N-representability conditions beyond T1 and T2: 6 electrons in 6 orbitals of digermane with its Ge2–H6, Ge2–H7 and Ge2–H8 bonds stretched to 3.50 Å

Digermane (Ge₂H₆, SMILES [GeH3][GeH3], with its heavy atoms numbered from the left), with its Ge2–H6, Ge2–H7 and Ge2–H8 bonds stretched from 1.50 to 3.50 Å. Bond lengths in Å: Ge1–Ge2 2.36. We keep 6 electrons in 6 delocalized RHF/def2-SVP orbitals, named by their main parts, and freeze the other 64. Filled in the mean field: 1 = σ(Ge1–Ge2), 2 = σ(H6–Ge2–H7) − σ(H7–Ge2–H8), 3 = σ(H6–Ge2–H7) + σ(H7–Ge2–H8). Empty: 4 = s(H6) + s(H7) + s(H8), 5 = σ*(Ge2–H6), 6 = p(Ge2).

H = Σ h_pq E_pq + ½ Σ (pq|rs)(E_pq E_rs − δ_qr E_ps), where E_pq = a_p†a_q + b_p†b_q, and a and b annihilate up and down electrons. Our bounds are for this finite model, defined by these rounded integrals, with h_pq = h_qp, (pq|rs) = (qp|rs) = (rs|pq) and all others zero. Repulsion integrals under 15 were replaced by their mean field. All energies are in millihartree.
h11 = −1659, h22 = −1151, h33 = −1152, h44 = −1121, h55 = −1261, h66 = −1261, h12 = −15, h14 = −81, h24 = −4, h25 = −36, h26 = 81, h35 = −81, h36 = −36, h45 = 1, h46 = −2, h56 = −1
(11|11) = 454, (11|22) = 160, (11|33) = 158, (11|44) = 148, (11|55) = 265, (11|66) = 266, (22|22) = 263, (22|33) = 168, (22|44) = 236, (22|55) = 189, (22|66) = 206, (33|33) = 268, (33|44) = 236, (33|55) = 206, (33|66) = 188, (44|44) = 269, (44|55) = 194, (44|66) = 194, (55|55) = 307, (55|66) = 268, (66|66) = 307
(23|23) = 53, (24|24) = 116, (25|25) = 26, (26|26) = 46, (34|34) = 117, (35|35) = 46, (36|36) = 26, (45|45) = 43, (46|46) = 43, (56|56) = 19
(11|14) = 42, (11|25) = 28, (11|26) = −48, (11|35) = 49, (11|36) = 29, (22|12) = 15, (22|24) = −71, (22|25) = −21, (22|26) = 35, (22|45) = 20, (22|46) = −37, (22|56) = −16, (33|24) = 76, (33|35) = −36, (33|36) = −21, (33|45) = −21, (33|46) = 39, (33|56) = 17, (44|14) = −18, (44|25) = −20, (44|26) = 33, (44|35) = −33, (44|36) = −20, (55|23) = 17, (55|25) = 22, (55|26) = −40, (55|34) = 22, (55|35) = 37, (55|36) = 24, (66|23) = −17, (66|25) = 24, (66|26) = −37, (66|34) = −22, (66|35) = 40, (66|36) = 22
(12|24) = −22, (13|34) = −18, (23|25) = −20, (23|34) = 77, (23|36) = 19, (23|45) = −39, (23|46) = −22, (24|25) = 17, (24|26) = −31, (24|35) = −33, (24|36) = −18, (24|45) = −34, (24|46) = 57, (24|56) = 22, (25|26) = −18, (25|34) = −33, (25|35) = 19, (25|46) = 18, (26|34) = −18, (26|35) = −17, (26|36) = −19, (26|45) = 18, (34|35) = −18, (34|36) = 32, (34|45) = −58, (34|46) = −34, (35|36) = 18, (35|45) = 19, (36|46) = −19

We want a narrow window on the energy E of the lowest singlet. What should we reach for if even the three-index conditions T1 and T2 aren't enough? The variational 2-RDM (two-electron reduced density matrix) lower bound, or bootstrap, is a semidefinite program. Its unknowns are the one- and two-body moments (expectation values), and it minimizes ⟨H⟩ under conditions that the true state meets. The moments that it finds, the minimizer, need not be those of any state. They can be taken real, and averaged over spin rotations. We start with the sum rules ⟨N⟩ = 6, ⟨E_pq N⟩ = 6⟨E_pq⟩ and ⟨S²⟩ = 0, and with ⟨O†O⟩ ≥ 0 for every O that removes two electrons (the P condition), adds two (Q) or moves one (G). Once we have added the three-index conditions, we set a target for the gap. At each step we try several further conditions, and keep the cheapest that meets the target, or else the cheapest that gains at least half as much as the best.

For orbital 1, say, n1 = E11, m1 = 2 − n1, q1 = n1 − 1, S1 is its spin, and s1 projects on single occupation. A configuration lists the number of electrons in each orbital. The upper bound comes from a trial state, here the lowest singlet eigenvector, at −5339.568. Its main configurations, with their weights rounded down, are 222000 31.6%, 211110 12.9%, 202200 7.1%, 220200 6.5%, 202101 5.5%, 201210 4.7%. Numbers are computed in floating point unless they are called proved. Proved bounds are rounded outwards. Unproved energies and gains can be off by 1 in their last digit, as we round them so that they add up. Working uses the printed numbers, an expectation value given without working uses the unrounded moments, and a 0 may be a small number rounded.

P, Q and G give −5352.848, which leaves a gap of 13.280. We show a few of the moments, rounded, in units of 10⁻³. We mostly pick ones that differ a lot from the trial state's.
moment | meaning | trial state | minimizer
m3 | holes in orbital 3 | 765 | 837
q4 | excess electrons in orbital 4 | −174 | −124
s4 | orbital 4 singly occupied | 297 | 386
S2·S3 | spin correlation of orbital 2 and orbital 3 | −106 | −141
S3·S4 | spin correlation of orbital 3 and orbital 4 | −16 | −57
E42 | an electron from orbital 2 to orbital 4 | 5 | 8
E52 | an electron from orbital 2 to σ*(Ge2–H6) | −44 | −31
Against the trial state, the minimizer changes the terms of H that move no electrons by +20.65. Among the others, it saves most on moving an electron from orbital 2 to orbital 4 (−19.80), then an electron from orbital 2 to σ*(Ge2–H6) (−7.34), then two electrons from orbital 4 to orbital 3 and σ*(Ge2–H6) (−6.97).

Erdahl's T1 condition is ⟨O†O + OO†⟩ ≥ 0 for any sum O of products of three annihilators. The three-body terms cancel. T2 is like T1, but for products of a creator followed by two annihilators. The negative eigenvalues of the whole T1 matrix, over spin orbitals, add up to −837 in those units, with most weight on products of the orbitals 234 (11%), 235 (8%), 345 (7%) and 236 (6%). Those of T2 add up to −4017, led by 2†34 (4%), 3†24 (3%), 3†23 (3%) and 4†26 (3%).

T2′ extends T2 by letting each of its two squares add its own single annihilators, on any of the same orbitals, to O.
Adding all of T1, which costs 2695, leaves 1.946. Adding all of T2′ as well, which costs 30201, leaves 0.379.

Step 1. Together they give −5339.947, which leaves a gap of 0.379. We set a target of 0.03. The unit is now 10⁻⁴.
moment | meaning | trial state | minimizer
m2m3 | holes in orbital 2 times holes in orbital 3 | 6173 | 6045
S2·S4 | spin correlation of orbital 2 and orbital 4 | −127 | −147
S2·S5 | spin correlation of orbital 2 and σ*(Ge2–H6) | −45 | −60
E42 | an electron from orbital 2 to orbital 4 | 52 | 39
E23E43 | electrons from orbital 3 to orbital 2 and from orbital 3 to orbital 4 | −783 | −817
Against the trial state, the minimizer changes the terms of H that move no electrons by +0.55. Among the others, it saves most on moving an electron from orbital 2 to orbital 4 (−0.77), then two electrons from orbital 3 to orbitals 2 and 4 (−0.52), then two electrons from orbital 4 to orbital 2 and p(Ge2) (−0.28).

We can ask that a few orbitals have a positive reduced density matrix, with only the electron numbers and spins that the other orbitals can complete. Its higher moments are new unknowns, shared with any other condition on those orbitals. Three-positivity is ⟨O†O⟩ ≥ 0 for every O with terms of degree one and three, with the three-body moments as new unknowns.
A condition's cost is its number of Lagrange multipliers: one for an equation or inequality, and r(r + 1)/2 for each spin block with r rows, which makes 2034 for P, Q and G. Its least eigenvalue is that of its matrix at the current minimizer, in the moments' units, with a row for each distinct product of operators. Its gain is the rise in the bound when we add it and solve again. A density matrix has a row for each allowed state. Higher moments are chosen to make the least eigenvalue as large as possible, even where kept conditions share them.
To search for good orbitals for a type and size of condition, we find its least eigenvalue on up to 20 sets, and try those where it is lowest.
condition | cost | least eigenvalue | gain
density matrix of {1,4,5} | 105 | 0 | 0.000
density matrix of {2,3,4,6} | 860 | −0.10 | 0.021
density matrix of {2,3,5,6} | 860 | −0.12 | 0.033
density matrix of {2,4,5,6} | 860 | −0.09 | 0.040
density matrices of all triples | 2100 | 0 | 0.000
three-positivity on {2,3,5,6} | 5732 | −0.66 | 0.009
three-positivity on {1,2,4,5,6} | 21330 | −1.9 | 0.085
three-positivity on {2,3,4,5,6} | 21330 | −5.7 | 0.213
We keep three-positivity on {2,3,4,5,6}, and the gap falls to 0.166.

Step 2. The unit is now 10⁻⁵.
moment | meaning | trial state | minimizer
m1 | holes in σ(Ge1–Ge2) | 930 | 992
S1·S5 | spin correlation of σ(Ge1–Ge2) and σ*(Ge2–H6) | −135 | −155
S2·S5 | spin correlation of orbital 2 and σ*(Ge2–H6) | −453 | −485
E41 | an electron from σ(Ge1–Ge2) to orbital 4 | 7968 | 8011
E42 | an electron from orbital 2 to orbital 4 | 525 | 499

The Brillouin conditions are ⟨[H, E_pq]⟩ = 0, which holds in any eigenstate.
condition | cost | least eigenvalue | gain
Brillouin conditions | 15 | – | 0.000
density matrix of {1,4,5} | 105 | 0.03 | 0.000
density matrix of {1,2,3,4} | 860 | 0 | 0.009
density matrix of {1,2,4,5} | 860 | 0.01 | 0.000
density matrix of {1,4,5,6} | 860 | 0.01 | 0.000
three-positivity on {1,4,5,6} | 5732 | 0.13 | 0.000
three-positivity on {1,2,3,4,5} | 21330 | −8.5 | 0.047
three-positivity on {1,2,3,4,6} | 21330 | −7.7 | 0.044
three-positivity on {1,2,4,5,6} | 21330 | −6.7 | 0.035
We keep three-positivity on {1,2,3,4,5}, and the gap falls to 0.119.

Step 3.
moment | meaning | trial state | minimizer
m1 | holes in σ(Ge1–Ge2) | 930 | 983
m1n6 | holes in σ(Ge1–Ge2) times electrons in p(Ge2) | 424 | 484
S1·S6 | spin correlation of σ(Ge1–Ge2) and p(Ge2) | −57 | −69
E41 | an electron from σ(Ge1–Ge2) to orbital 4 | 7968 | 7995
E42 | an electron from orbital 2 to orbital 4 | 525 | 518

condition | cost | least eigenvalue | gain
density matrix of {1,4,5} | 105 | 0.02 | 0.000
density matrix of {1,2,4,5} | 860 | 0.01 | 0.001
density matrix of {1,3,4,5} | 860 | 0.01 | 0.001
density matrix of {1,4,5,6} | 860 | 0 | 0.000
three-positivity on {1,4,5,6} | 5732 | 0.03 | 0.000
three-positivity on {1,2,3,4,6} | 21330 | −2.1 | 0.021
three-positivity on {1,2,4,5,6} | 21330 | −2.1 | 0.024
We keep three-positivity on {1,2,4,5,6}, and the gap falls to 0.095.

We stop here, as the program now has too many unknowns.

These three additions cost 63990, and fall short of the target. Leaving out each addition in turn would lose 0.156, 0.036 and 0.024. With our additions but without T2′, the gap would be 0.162.

For the conditions that we kept, the Lagrange multipliers write H as a constant plus terms with nonnegative expectation values (a sum-of-squares certificate, too long to print). Rounding them and the trial state, checking in exact arithmetic and rounding the result outwards proves −5339.663 ≤ E ≤ −5339.567.
Evaluating the certificate in the trial state shows where the remaining gap is, rounded so as to add up: 0.008 in all of T1, 0.027 in all of T2′, 0.030 in three-positivity on {2,3,4,5,6}, 0.018 in three-positivity on {1,2,3,4,5} and 0.012 in three-positivity on {1,2,4,5,6}. The other conditions have under 0.001 each.